Order of two Bloch levels at S in an orthorhombic lattice with space group P222₁

A particle in the infinite continuum has H = −∇² + V, with

V = 0.2 C₁ + 0.3 C₂ + 0.2 C₃ + 0.3 C₄
C₁ = cos y
C₂ = cos x
C₃ = sin x cos z
C₄ = cos x sin y sin z

The coordinates are the phases bᵢ·r of the cell's reciprocal basis, so ∇² = ∂x² + 0.75∂y² + 1.25∂z², with energies in units of ħ²b₁²/2m. Reciprocal vectors G = (h, j, l) have integer entries, and |G|² = h² + 0.75j² + 1.25l².

At Bloch vector k = (1/2, 1/2, 0), sector A is even under (x, y, z) → (−x, y, −z + π), and odd under (−x, −y, z + π). Sector B is even under (−x, −y, z + π), and odd under (−x, y, −z + π). Bound their lowest levels, E_A and E_B, and Δ = E_B − E_A.

Bounds are rounded outwards (lower ones down, upper ones up). Percentages, and bounds on Δ for this V, come from the printed numbers.

Term by term V ≥ −(0.2×1 + 0.3×1 + 0.2×1 + 0.3×1) = −1, and subdividing the cell proves V ≥ v = −0.661.

Sector A has symmetrized waves of kinetic energy 0.4375, 1.6875, 1.6875, …, of which 14 are needed.

function | kinetic energy t | mean square
f₁ = cos(x/2) sin(y/2) | 0.4375 | 1/4
f₂ = sin(x/2) sin(y/2) cos z | 1.6875 | 1/8
f₃ = cos(x/2) cos(y/2) sin z | 1.6875 | 1/8
f₄ = cos(x/2) sin(3y/2) | 1.9375 | 1/4
f₅ = cos(3x/2) sin(y/2) | 2.4375 | 1/4
f₆ = cos(x/2) cos(3y/2) sin z | 3.1875 | 1/8
f₇ = sin(3x/2) sin(y/2) cos z | 3.6875 | 1/8
f₈ = cos(3x/2) cos(y/2) sin z | 3.6875 | 1/8
f₉ = cos(3x/2) sin(3y/2) | 3.9375 | 1/4
f₁₀ = cos(3x/2) cos(3y/2) sin z | 5.1875 | 1/8
f₁₁ = cos(5x/2) sin(y/2) | 6.4375 | 1/4
f₁₂ = sin(5x/2) sin(y/2) cos z | 7.6875 | 1/8
f₁₃ = cos(5x/2) cos(y/2) sin z | 7.6875 | 1/8
f₁₄ = cos(5x/2) cos(3y/2) sin z | 9.1875 | 1/8

C₁f₁ = −(1/2) f₁ + (1/2) f₄
C₂f₁ = (1/2) f₁ + (1/2) f₅
C₃f₁ = (1/2) f₂ + (1/2) f₇
C₄f₁ = (1/4) f₃ − (1/4) f₆ + (1/4) f₈ − (1/4) f₁₀
Vf₁ = 0.05 f₁ + 0.1 f₂ + 0.075 f₃ + 0.1 f₄ + 0.15 f₅ − 0.075 f₆ + 0.1 f₇ + 0.075 f₈ − 0.075 f₁₀
C₁f₅ = −(1/2) f₅ + (1/2) f₉
C₂f₅ = (1/2) f₁ + (1/2) f₁₁
C₃f₅ = −(1/2) f₂ + (1/2) f₁₂
C₄f₅ = (1/4) f₃ − (1/4) f₆ + (1/4) f₁₃ − (1/4) f₁₄
Vf₅ = 0.15 f₁ − 0.1 f₂ + 0.075 f₃ − 0.1 f₅ − 0.075 f₆ + 0.1 f₉ + 0.15 f₁₁ + 0.1 f₁₂ + 0.075 f₁₃ − 0.075 f₁₄

So f₁ has energy θ = 0.4375 + 0.05 = 0.4875, and squared couplings (after normalization) w₂ = 0.1²/2 = 0.005, w₃ = 0.075²/2 = 0.0028125, w₄ = 0.1² = 0.01, w₅ = 0.15² = 0.0225, w₆ = 0.075²/2 = 0.0028125, w₇ = 0.1²/2 = 0.005, w₈ = 0.075²/2 = 0.0028125 and w₁₀ = 0.075²/2 = 0.0028125. Orthogonal to f₁ and f₅, H ≥ t + v ≥ 1.6875 − 0.661 = 1.0265. So E = 0.4445 is a lower bound if the Schur complement of H − E on f₁ and f₅ is nonnegative. Each other function lowers that by at most the product of its couplings over t + v − E, which leaves 1/4 × [[a, b], [b, c]], with
a = 0.043 − 0.0078125/0.582 − 0.01/0.832 − 0.0028125/2.082 − 0.0078125/2.582 − 0.0028125/4.082 ≥ 0.01249
c = 1.893 − 0.0078125/0.582 − 0.0028125/2.082 − 0.01/2.832 − 0.0225/5.332 − 0.0078125/6.582 − 0.0028125/8.082 ≥ 1.86893
|b| = |0.15 + 0.0021875/0.582 − 0.0028125/2.082| ≤ 0.15241
As a > 0 and ac ≥ b², E_A ≥ 0.4445. From above, f₁ + u f₅ has energy (0.4875 + 0.3 u + 2.3375 u²)/(1 + u²), and u = −0.081 gives E_A ≤ 0.4755.

Sector B starts at t = 0.4375, 1.6875, 1.6875, …, of which 14 are needed.

function | t | mean square
g₁ = sin(x/2) sin(y/2) | 0.4375 | 1/4
g₂ = sin(x/2) cos(y/2) sin z | 1.6875 | 1/8
g₃ = cos(x/2) sin(y/2) cos z | 1.6875 | 1/8
g₄ = sin(x/2) sin(3y/2) | 1.9375 | 1/4
g₅ = sin(3x/2) sin(y/2) | 2.4375 | 1/4
g₆ = sin(x/2) cos(3y/2) sin z | 3.1875 | 1/8
g₇ = sin(3x/2) cos(y/2) sin z | 3.6875 | 1/8
g₈ = cos(3x/2) sin(y/2) cos z | 3.6875 | 1/8
g₉ = sin(3x/2) sin(3y/2) | 3.9375 | 1/4
g₁₀ = sin(3x/2) cos(3y/2) sin z | 5.1875 | 1/8
g₁₁ = sin(5x/2) sin(y/2) | 6.4375 | 1/4
g₁₂ = sin(5x/2) cos(y/2) sin z | 7.6875 | 1/8
g₁₃ = cos(5x/2) sin(y/2) cos z | 7.6875 | 1/8
g₁₄ = sin(5x/2) cos(3y/2) sin z | 9.1875 | 1/8

C₁g₁ = −(1/2) g₁ + (1/2) g₄
C₂g₁ = −(1/2) g₁ + (1/2) g₅
C₃g₁ = (1/2) g₃ − (1/2) g₈
C₄g₁ = −(1/4) g₂ + (1/4) g₆ + (1/4) g₇ − (1/4) g₁₀
Vg₁ = −0.25 g₁ − 0.075 g₂ + 0.1 g₃ + 0.1 g₄ + 0.15 g₅ + 0.075 g₆ + 0.075 g₇ − 0.1 g₈ − 0.075 g₁₀
C₁g₅ = −(1/2) g₅ + (1/2) g₉
C₂g₅ = (1/2) g₁ + (1/2) g₁₁
C₃g₅ = (1/2) g₃ − (1/2) g₁₃
C₄g₅ = (1/4) g₂ − (1/4) g₆ + (1/4) g₁₂ − (1/4) g₁₄
Vg₅ = 0.15 g₁ + 0.075 g₂ + 0.1 g₃ − 0.1 g₅ − 0.075 g₆ + 0.1 g₉ + 0.15 g₁₁ + 0.075 g₁₂ − 0.1 g₁₃ − 0.075 g₁₄

Here θ = 0.4375 − 0.25 = 0.1875, and w₂ = 0.075²/2 = 0.0028125, w₃ = 0.1²/2 = 0.005, w₄ = 0.1² = 0.01, w₅ = 0.15² = 0.0225, w₆ = 0.075²/2 = 0.0028125, w₇ = 0.075²/2 = 0.0028125, w₈ = 0.1²/2 = 0.005 and w₁₀ = 0.075²/2 = 0.0028125. Keeping g₁ and g₅, with E = 0.1548 below 1.6875 − 0.661:
a = 0.0327 − 0.0078125/0.8717 − 0.01/1.1217 − 0.0028125/2.3717 − 0.0078125/2.8717 − 0.0028125/4.3717 ≥ 0.01027
c = 2.1827 − 0.0078125/0.8717 − 0.0028125/2.3717 − 0.01/3.1217 − 0.0225/5.6217 − 0.0078125/6.8717 − 0.0028125/8.3717 ≥ 2.16387
|b| = |0.15 − 0.0021875/0.8717 + 0.0028125/2.3717| ≤ 0.14868
As a > 0 and ac ≥ b², E_B ≥ 0.1548. From above, g₁ + u g₅ has energy (0.1875 + 0.3 u + 2.3375 u²)/(1 + u²), and u = −0.069 gives E_B ≤ 0.1771.

So far −0.3207 ≤ Δ ≤ −0.2674, which already puts B lower. Now let P project on a sector's n functions of least kinetic energy, listed above or not. Ritz's upper bound ignores the rest. Schur's lower bound keeps the couplings to them, but lowers V to −0.661 among them. Aronszajn's lowers W = V + 0.661 ≥ 0 to WP(PWP)⁻¹PW, and also bounds the second level, which Temple's inequality needs.

sector | n | Ritz (upper) | Schur | Aronszajn | Temple | (upper − best lower)/splitting | time
A | 1 | 0.488 | 0.440 | 0.443 | 0.387 | 15% | 4 ms
A | 3 | 0.481 | 0.446 | 0.448 | 0.425 | 11% | 4 ms
A | 7 | 0.4610 | 0.4580 | 0.4581 | 0.4519 | 0.98% | 4 ms
A | 17 | 0.458610 | 0.458546 | 0.458547 | 0.458202 | 0.021% | 5 ms
A | 38 | 0.45855246 | 0.45855176 | 0.45855177 | 0.45854472 | 0.00023% | 8 ms
B | 1 | 0.188 | 0.151 | 0.154 | 0.123 | 11% | 4 ms
B | 3 | 0.183 | 0.154 | 0.156 | 0.140 | 9.1% | 4 ms
B | 7 | 0.1650 | 0.1610 | 0.1611 | 0.1562 | 1.3% | 4 ms
B | 17 | 0.161707 | 0.161659 | 0.161660 | 0.161488 | 0.016% | 5 ms
B | 38 | 0.1616644 | 0.1616632 | 0.1616632 | 0.1616563 | 0.00040% | 8 ms

Hence −0.29688926 ≤ Δ ≤ −0.29688737, and B is lower. Among all the levels at this k (uncertified), E_A is band 3 and E_B is band 1.

First-order perturbation theory gives Δ = −0.3. Second order gives 0.4875 − 0.0078125/1.25 − 0.01/1.5 − 0.0225/2 − 0.0028125/2.75 − 0.0078125/3.25 − 0.0028125/4.75 ≈ 0.45931 for A, which is provably too high, by about 0.26% of |Δ|. For B it gives 0.1875 − 0.0078125/1.25 − 0.01/1.5 − 0.0225/2 − 0.0028125/2.75 − 0.0078125/3.25 − 0.0028125/4.75 ≈ 0.15931, which is provably too low, by about 0.79% of |Δ|.

With λV in place of V, second order predicts Δ ≈ −0.3 λ.

λ | predicted | certified Δ
−1 | 0.300 | [0.297, 0.298]
0.25 | −0.0750 | [−0.0750, −0.0749]
0.5 | −0.150 | [−0.150, −0.149]
1 | −0.300 | [−0.297, −0.296]
2 | −0.600 | [−0.572, −0.571]
4 | −1.20 | [−0.929, −0.928]